Order of two Bloch levels at M in a tetragonal lattice with space group P4̄m2

A particle in the infinite continuum has H = −∇² + V, with

V = −0.4 C₁ + 0.8 C₂ + 0.6 C₃
C₁ = cos x + cos y
C₂ = cos z
C₃ = cos x sin z − cos y sin z

The coordinates are the phases bᵢ·r of the cell's reciprocal basis, so ∇² = ∂x² + ∂y² + 1.5∂z², with energies in units of ħ²b₁²/2m. Reciprocal vectors G = (h, j, l) have integer entries, and |G|² = h² + j² + 1.5l².

At Bloch vector k = (1/2, 1/2, 0), sector A is even under (x, y, z) → (−x, y, z) and (−y, x, −z). Sector B is even under (−y, −x, −z), and odd under (−x, y, z). Bound their lowest levels, E_A and E_B, and Δ = E_B − E_A.

Bounds are rounded outwards (lower ones down, upper ones up). Percentages, and bounds on Δ for this V, come from the printed numbers.

Term by term V ≥ −(0.4×2 + 0.8×1 + 0.6×2) = −2.8, and subdividing the cell proves V ≥ v = −1.61.

Sector A has symmetrized waves of kinetic energy 0.5, 2, 2.5, …, of which seven are needed.

function | kinetic energy t | mean square
f₁ = cos(x/2) cos(y/2) | 0.5 | 1/4
f₂ = cos(x/2) cos(y/2) cos z | 2 | 1/8
f₃ = cos(3x/2) cos(y/2) + cos(x/2) cos(3y/2) | 2.5 | 1/2
f₄ = cos(3x/2) cos(y/2) cos z + cos(x/2) cos(3y/2) cos z | 4 | 1/4
f₅ = cos(3x/2) cos(y/2) sin z − cos(x/2) cos(3y/2) sin z | 4 | 1/4
f₆ = cos(x/2) cos(y/2) cos 2z | 6.5 | 1/8
f₇ = cos(3x/2) cos(y/2) sin 2z − cos(x/2) cos(3y/2) sin 2z | 8.5 | 1/4

C₁f₁ = f₁ + (1/2) f₃
C₂f₁ = f₂
C₃f₁ = (1/2) f₅
Vf₁ = −0.4 f₁ + 0.8 f₂ − 0.2 f₃ + 0.3 f₅
C₁f₂ = f₂ + (1/2) f₄
C₂f₂ = (1/2) f₁ + (1/2) f₆
C₃f₂ = (1/4) f₇
Vf₂ = 0.4 f₁ − 0.4 f₂ − 0.2 f₄ + 0.4 f₆ + 0.15 f₇

So f₁ has energy θ = 0.5 − 0.4 = 0.1, and squared couplings (after normalization) w₂ = 0.8²/2 = 0.32, w₃ = 0.2²×2 = 0.08 and w₅ = 0.3² = 0.09. Orthogonal to f₁ and f₂, H ≥ t + v ≥ 2.5 − 1.61 = 0.89. So E = −0.195 is a lower bound if the Schur complement of H − E on f₁ and f₂ is nonnegative. Each other function lowers that by at most the product of its couplings over t + v − E, which leaves 1/4 × [[a, b], [b, c]], with
a = 0.295 − 0.08/1.085 − 0.09/2.585 ≥ 0.1864
c = 0.8975 − 0.04/2.585 − 0.08/5.085 − 0.0225/7.085 ≥ 0.8631
b = 0.4
As a > 0 and ac ≥ b², E_A ≥ −0.195. From above, f₁ + u f₂ has energy (0.1 + 0.8 u + 0.8 u²)/(1 + 0.5 u²), and u = −0.47 gives E_A ≤ −0.089.

Sector B starts at t = 0.5, 2, 2.5, …, of which seven are needed.

function | t | mean square
g₁ = sin(x/2) sin(y/2) | 0.5 | 1/4
g₂ = sin(x/2) sin(y/2) cos z | 2 | 1/8
g₃ = sin(3x/2) sin(y/2) + sin(x/2) sin(3y/2) | 2.5 | 1/2
g₄ = sin(3x/2) sin(y/2) cos z + sin(x/2) sin(3y/2) cos z | 4 | 1/4
g₅ = sin(3x/2) sin(y/2) sin z − sin(x/2) sin(3y/2) sin z | 4 | 1/4
g₆ = sin(x/2) sin(y/2) cos 2z | 6.5 | 1/8
g₇ = sin(3x/2) sin(y/2) sin 2z − sin(x/2) sin(3y/2) sin 2z | 8.5 | 1/4

C₁g₁ = −g₁ + (1/2) g₃
C₂g₁ = g₂
C₃g₁ = (1/2) g₅
Vg₁ = 0.4 g₁ + 0.8 g₂ − 0.2 g₃ + 0.3 g₅
C₁g₂ = −g₂ + (1/2) g₄
C₂g₂ = (1/2) g₁ + (1/2) g₆
C₃g₂ = (1/4) g₇
Vg₂ = 0.4 g₁ + 0.4 g₂ − 0.2 g₄ + 0.4 g₆ + 0.15 g₇

Here θ = 0.5 + 0.4 = 0.9, and w₂ = 0.8²/2 = 0.32, w₃ = 0.2²×2 = 0.08 and w₅ = 0.3² = 0.09. Keeping g₁ and g₂, with E = 0.482 below 2.5 − 1.61:
a = 0.418 − 0.08/0.408 − 0.09/1.908 ≥ 0.1747
c = 0.959 − 0.04/1.908 − 0.08/4.408 − 0.0225/6.408 ≥ 0.9163
b = 0.4
As a > 0 and ac ≥ b², E_B ≥ 0.482. From above, g₁ + u g₂ has energy (0.9 + 0.8 u + 1.2 u²)/(1 + 0.5 u²), and u = −0.47 gives E_B ≤ 0.711.

So far 0.571 ≤ Δ ≤ 0.906, which already puts A lower. Now let P project on a sector's n functions of least kinetic energy, listed above or not. Ritz's upper bound ignores the rest. Schur's lower bound keeps the couplings to them, but lowers V to −1.61 among them. Aronszajn's lowers W = V + 1.61 ≥ 0 to WP(PWP)⁻¹PW, and also bounds the second level, which Temple's inequality needs.

sector | n | Ritz (upper) | Schur | Aronszajn | Temple | (upper − best lower)/splitting | time
A | 1 | 0.10 | −0.40 | −0.29 | −0.69 | 50% | 4 ms
A | 3 | −0.119 | −0.159 | −0.156 | −0.183 | 4.7% | 4 ms
A | 7 | −0.1421 | −0.1463 | −0.1462 | −0.1549 | 0.52% | 4 ms
A | 16 | −0.145507 | −0.145557 | −0.145556 | −0.145779 | 0.0063% | 4 ms
A | 37 | −0.14554983 | −0.14555006 | −0.14555006 | −0.14555205 | 2.9×10⁻⁵% | 6 ms
B | 1 | 0.90 | −0.02 | 0.11 | no bound | 101% | 4 ms
B | 3 | 0.675 | 0.597 | 0.606 | 0.571 | 8.8% | 3 ms
B | 7 | 0.6397 | 0.6340 | 0.6342 | 0.6242 | 0.70% | 3 ms
B | 16 | 0.635621 | 0.635526 | 0.635528 | 0.635136 | 0.012% | 4 ms
B | 37 | 0.63554143 | 0.63554097 | 0.63554097 | 0.63553705 | 5.9×10⁻⁵% | 6 ms

Hence 0.78109080 ≤ Δ ≤ 0.78109149, and A is lower. Among all the levels at this k (uncertified), E_A is band 1 and E_B is band 4.

First-order perturbation theory gives Δ = 0.8. Second order gives 0.1 − 0.32/1.5 − 0.08/2 − 0.09/3.5 ≈ −0.179 for A, which is provably too low, by about 4.3% of |Δ|. For B it gives 0.9 − 0.32/1.5 − 0.08/2 − 0.09/3.5 ≈ 0.621, which is provably too low, by about 1.9% of |Δ|.

By Hellmann–Feynman, ⟨C⟩ is a level's slope in that term's amplitude. The means in the converged states are uncertified, and the last column is proved.

term | mean in f₁ | in state A | in g₁ | in state B | Δ without the term
C₁ | 1 | 1.16 | −1 | −0.76 | [−0.000001, 0.000001]
C₂ | 0 | −0.43 | 0 | −0.43 | [0.779, 0.780]
C₃ | 0 | −0.06 | 0 | −0.10 | [0.792, 0.793]